Two-electron density-matrix bounds for H₃GeCl, (8e, 8o)

The model geometry is C3v, with these bond lengths in Å: Ge–Cl 2.16; each Ge–H 1.53. Angle: H1–Ge–H2 111°. H is the Coulomb Hamiltonian of 8 electrons in the 8 natural orbitals of a ¹A′ CASSCF/cc-pVDZ solution, with 22 inner orbitals (16 a′, 6 a″) kept full. This finite model is defined by its integrals in double precision, and its lower bounds say nothing about the continuum.

Orbitals (Cs labels; main atomic weights):
1 (a′): σ(Ge–Cl, Ge–H); Ge 4s 51%, H 1s 31%
2 (a′): σ(Ge–Cl); Cl 3p 59%, Ge 4p 22%
3 (a′): σ(Ge–H1); Ge 4p 40%, H1 1s 39%
4 (a″): σ(Ge–H2, Ge–H3); H2/H3 1s 58%, Ge 4p 40%
5 (a′): σ*(Ge–Cl, Ge–H); H 1s 45%, Ge 4s 45%
6 (a′): σ*(Ge–H1); Ge 4p 53%, H1 1s 27%
7 (a″): σ*(Ge–H2, Ge–H3); Ge 4p 53%, H2/H3 1s 41%
8 (a′): σ*(Ge–Cl); Ge 4p 51%, Cl 3p 15%, non-valence 24%

The determinant Φ with occupations |22220000⟩ lies at −2536.6170 hartree. E is H's lowest singlet eigenvalue, in millihartree (mEh) from there, and −E will be called the correlation energy. How closely does each positivity condition bound E, and what does it forbid?

Energy bounds are rounded outwards (lower ones down, upper ones up). The gaps and percentages that follow come from the printed numbers, and are rounded down where marked ≥.

⟨H⟩ is linear in the one- and two-electron density matrices (the moments), so its minimum under conditions that every state obeys is a lower bound, here certified in interval arithmetic. The minimizing moments are called the optimum. With annihilators a, occupations n = a†a and their total N, ⟨B†B⟩ ≥ 0 for any linear combination B of monomials aa (D), a†a† (Q) or a†a (G). For aaa (T1) or a†aa (T2), the three-electron terms cancel in ⟨B†B + BB†⟩ ≥ 0. The moments are spin-invariant, and obey the sum rules ⟨X(N − 8)⟩ = ⟨XS_z⟩ = 0 for X = 1 or a†a. So the 8 electrons form 10 singlet and 18 triplet pairs, as do the 8 holes. The 616 distinct moments fill blocks of these sizes.
operators | A′ | A″
D, Q, spin 0 | 24 | 12
D, Q, spin 1 | 16 | 12
G, spin 0 | 40 | 24
G, spin 1 | 40 | 24
T1, spin 1/2 | 94 | 74
T1, spin 3/2 | 26 | 30
T2, spin 1/2 | 288 | 224
T2, spin 3/2 | 120 | 104

H couples Φ by V = 72 mEh to a function with occupations |20220002⟩ that lies Δ = 1345 above it, so those two alone reach about Δ/2 − √(V² + Δ²/4) = −3.8. Full CI (924 ¹A′ functions) gives a state Ψ with the leading weights |22220000⟩ 0.958, |20220002⟩ 0.0033, |12121100⟩ 0.0030, |12211010⟩ 0.0030, |22020200⟩ 0.0029, |22200020⟩ 0.0029 and occupations 1.986, 1.981, 1.974, 1.974, 0.033, 0.018, 0.018, 0.015. Ψ proves E ≤ −54.9180 and is numerically exact, so a lower bound's gap to that is its own slack. Among cheaper upper bounds, CISD (87 functions) gives −53.21, CISDT (299 functions) gives −53.45 and CISDTQ (625 functions) gives −54.9002.

In the ladder, Pauli caps each spin orbital at one electron. An eigenvalue is the least value of a condition's mean square over B with coefficients of norm 1, and the last column has those below −10⁻⁵ of the next two conditions, at each optimum.
conditions | E ≥ | gap | gap over −E | seconds | eigenvalues
D | −2116 | 2061.082 | 3753% | 0.2 | Q −2.9, G −12
D+Pauli | −1556 | 1501.082 | 2733% | 0.2 | Q −1.0, G −3.2
DQ | −120.2 | 65.282 | 119% | 0.2 | G −0.32, T1 −0.056
DG | −66.43 | 11.512 | 21% | 0.3 | Q −0.023, T1 −0.020
DQG | −63.81 | 8.892 | 16% | 0.4 | T1 −0.0072, T2 −0.011
DQG+T1 | −56.374 | 1.456 | 2.7% | 1.3 | T2 −0.0011
DQG+T2 | −54.9713 | 0.0533 | 0.097% | 7.0 | –
DQG+T1+T2 | −54.9713 | 0.0533 | 0.097% | 5.9 | –

D alone lets orbital 2 [σ(Ge–Cl)] hold 3.86 electrons, and Pauli closes 27% of the D gap.

The D+Pauli optimum violates Q, for example on orbital 1 [σ(Ge–Cl, Ge–H)]. For B = a†₁↑a†₁↓, B†B = (1−n₁↑)(1−n₁↓) = 1 − n₁↑ − n₁↓ + n₁↑n₁↓ has the mean 0.002 in Ψ, but −0.707 in that optimum. In all, Q closes 96% of the D+Pauli gap. Imposing this inequality alone gives E ≥ −1553, or 0.2% of the gain from Q.

The DQ optimum violates G, for example on orbitals 1 [σ(Ge–Cl, Ge–H)] and 2 [σ(Ge–Cl)]. Take B₁ = a†₁↑a₂↑ and B₂ = a†₂↓a₁↓.
rounded mean of | Ψ | DQ
B₁†B₁ = (1−n₁↑)n₂↑ = n₂↑ − n₁↑n₂↑ | 0.007 | −0.003
B₂†B₂ = n₁↓(1−n₂↓) = n₁↓ − n₁↓n₂↓ | 0.009 | −0.003
B₁†B₂ = a†₂↑a₁↑a†₂↓a₁↓ = a†₂↑a†₂↓a₁↓a₁↑ | 0.003 | 0.013
The last column's −0.003 for B₁ is already impossible, and the cross term makes it worse. For B = B₁ − B₂, ⟨B†B⟩ = −0.003 − 0.003 − 2×0.013 = −0.032, against 0.010 in Ψ. In all, G closes 86% of the DQ gap. Imposing this 2×2 block alone gives E ≥ −118.7, or 2.7% of the gain from G. All of G on these 2 orbitals gives E ≥ −116.6, or 6.4% of that gain.

The DG optimum violates Q, for example on orbitals 2 [σ(Ge–Cl)], 3 [σ(Ge–H1)] and 4 [σ(Ge–H2, Ge–H3)]. Take B₁ = a†₃↑a†₃↓, B₂ = a†₄↑a†₄↓ and B₃ = a†₂↑a†₂↓.
rounded mean of | Ψ | DG
B₁†B₁ = (1−n₃↑)(1−n₃↓) = 1 − n₃↑ − n₃↓ + n₃↑n₃↓ | 0.0079 | 0.0072
B₂†B₂ = (1−n₄↑)(1−n₄↓) = 1 − n₄↑ − n₄↓ + n₄↑n₄↓ | 0.0079 | 0.0072
B₃†B₃ = (1−n₂↑)(1−n₂↓) = 1 − n₂↑ − n₂↓ + n₂↑n₂↓ | 0.0059 | 0.0052
B₁†B₂ = a₃↓a₃↑a†₄↑a†₄↓ = a†₄↑a†₄↓a₃↓a₃↑ | 0.0033 | −0.0046
B₁†B₃ = a₃↓a₃↑a†₂↑a†₂↓ = a†₂↑a†₂↓a₃↓a₃↑ | 0.0017 | −0.0062
B₂†B₃ = a₄↓a₄↑a†₂↑a†₂↓ = a†₂↑a†₂↓a₄↓a₄↑ | 0.0017 | −0.0062
For B = B₁ + B₂ + B₃, the last column gives ⟨B†B⟩ = 0.0072 + 0.0072 + 0.0052 − 2×0.0046 − 2×0.0062 − 2×0.0062 = −0.0144, against 0.0351 in Ψ. In all, Q closes 23% of the DG gap. Imposing this 3×3 block alone gives E ≥ −66.41, or 0.8% of the gain from Q. All of Q on these 3 orbitals gives E ≥ −66.41, or 0.8% of that gain.

The DQG optimum violates T1, for example on orbitals 1 [σ(Ge–Cl, Ge–H)], 6 [σ*(Ge–H1)] and 8 [σ*(Ge–Cl)]. For B = a₈↑a₆↑a₁↓ (braces are anticommutators), {B†, B} = n₁↓n₆↑n₈↑ + (1−n₁↓)(1−n₆↑)(1−n₈↑) = 1 − n₁↓ − n₆↑ − n₈↑ + n₁↓n₆↑ + n₁↓n₈↑ + n₆↑n₈↑ has the mean 0.0040 in Ψ, but −0.0015 in that optimum. In all, T1 closes 84% of the DQG gap. Imposing this inequality alone gives E ≥ −63.77, or 0.5% of the gain from T1. All of T1 on these 3 orbitals gives E ≥ −63.72, or 1.2% of that gain.

The DQG optimum violates T2, for example on orbitals 1 [σ(Ge–Cl, Ge–H)] and 5 [σ*(Ge–Cl, Ge–H)]. For B = a†₁↓a₅↑a₁↑, {B†, B} = n₁↑(1−n₁↓)n₅↑ + (1−n₁↑)n₁↓(1−n₅↑) = n₁↓ − n₁↑n₁↓ + n₁↑n₅↑ − n₁↓n₅↑ has the mean 0.0040 in Ψ, but −0.0013 in that optimum. In all, T2 closes 99.4% of the DQG gap. Imposing this inequality alone gives E ≥ −63.76, or 0.6% of the gain from T2. All of T2 on these 2 orbitals gives E ≥ −63.76, or 0.6% of that gain.

The DQG+T1 optimum violates T2, for example on orbitals 1 [σ(Ge–Cl, Ge–H)], 2 [σ(Ge–Cl)], 3 [σ(Ge–H1)], 4 [σ(Ge–H2, Ge–H3)] and 5 [σ*(Ge–Cl, Ge–H)]. Take B₁ = a†₅↓a₅↑a₁↑, B₂ = a†₄↓a₄↑a₁↑, B₃ = a†₃↓a₃↑a₁↑ and B₄ = a†₂↓a₂↑a₁↑.
rounded mean of | Ψ | DQG+T1
{B₁†, B₁} = n₁↑n₅↑(1−n₅↓) + (1−n₁↑)(1−n₅↑)n₅↓ = n₅↓ + n₁↑n₅↑ − n₁↑n₅↓ − n₅↑n₅↓ | 0.00837 | 0.00677
{B₂†, B₂} = n₁↑n₄↑(1−n₄↓) + (1−n₁↑)(1−n₄↑)n₄↓ | 0.00333 | 0.00310
{B₃†, B₃} = n₁↑n₃↑(1−n₃↓) + (1−n₁↑)(1−n₃↑)n₃↓ | 0.00333 | 0.00310
{B₄†, B₄} = n₁↑n₂↑(1−n₂↓) + (1−n₁↑)(1−n₂↑)n₂↓ | 0.00203 | 0.00190
{B₁†, B₂} = [n₁↑ + (1−n₁↑)]a†₄↓a†₅↑a₅↓a₄↑ = a†₄↓a†₅↑a₅↓a₄↑ | 0.00022 | 0.00041
{B₁†, B₃} = [n₁↑ + (1−n₁↑)]a†₃↓a†₅↑a₅↓a₃↑ = a†₃↓a†₅↑a₅↓a₃↑ | 0.00022 | 0.00041
{B₁†, B₄} = [n₁↑ + (1−n₁↑)]a†₂↓a†₅↑a₅↓a₂↑ = a†₂↓a†₅↑a₅↓a₂↑ | 0.00033 | 0.00059
{B₂†, B₃} = [n₁↑ + (1−n₁↑)]a†₃↓a†₄↑a₄↓a₃↑ = a†₃↓a†₄↑a₄↓a₃↑ | −0.00223 | −0.00199
{B₂†, B₄} = [n₁↑ + (1−n₁↑)]a†₂↓a†₄↑a₄↓a₂↑ = a†₂↓a†₄↑a₄↓a₂↑ | −0.00096 | −0.00103
{B₃†, B₄} = [n₁↑ + (1−n₁↑)]a†₂↓a†₃↑a₃↓a₂↑ = a†₂↓a†₃↑a₃↓a₂↑ | −0.00096 | −0.00103
For B = B₁ − 4B₂ − 4B₃ − 4B₄, the last column gives ⟨B†B + BB†⟩ = 0.00677 + 16×0.00310 + 16×0.00310 + 16×0.00190 − 8×0.00041 − 8×0.00041 − 8×0.00059 − 32×0.00199 − 32×0.00103 − 32×0.00103 = −0.00451, against 0.00845 in Ψ. In all, T2 closes 96% of the DQG+T1 gap. Imposing this 4×4 block alone gives E ≥ −56.361, or 0.9% of the gain from T2. All of T2 on these 5 orbitals gives E ≥ −56.312, or 4.4% of that gain.

The optima's moments, here and above, are uncertified. In this selection, n with no arrow counts both spins, and S is an orbital's spin.
rounded mean of | Ψ | DQG+T1+T2 | DQG+T1 | DQG | DQ
n₁ | 1.986 | 1.986 | 1.985 | 1.978 | 1.966
n₂ | 1.981 | 1.981 | 1.981 | 1.978 | 1.967
n₃, n₄ | 1.974 | 1.974 | 1.973 | 1.973 | 1.967
n₅ | 0.033 | 0.033 | 0.034 | 0.033 | 0.034
n₆, n₇ | 0.018 | 0.018 | 0.019 | 0.022 | 0.033
n₈ | 0.015 | 0.015 | 0.016 | 0.019 | 0.033
a†₈↑a†₈↓a₂↓a₂↑ | −0.058 | −0.058 | −0.061 | −0.071 | −0.143
a†₆↑a†₆↓a₃↓a₃↑ | −0.055 | −0.055 | −0.057 | −0.063 | −0.120
a†₅↑a†₅↓a₃↓a₃↑ | −0.051 | −0.051 | −0.053 | −0.061 | −0.062
S₅·S₆ | −0.005 | −0.005 | −0.005 | −0.004 | −0.004

So −54.9713 ≤ E ≤ −54.9180. CISD provably holds at least 53.21/63.81 ≥ 83.3% of the correlation energy by DQG, and 53.21/54.9713 ≥ 96.7% by DQG+T1+T2.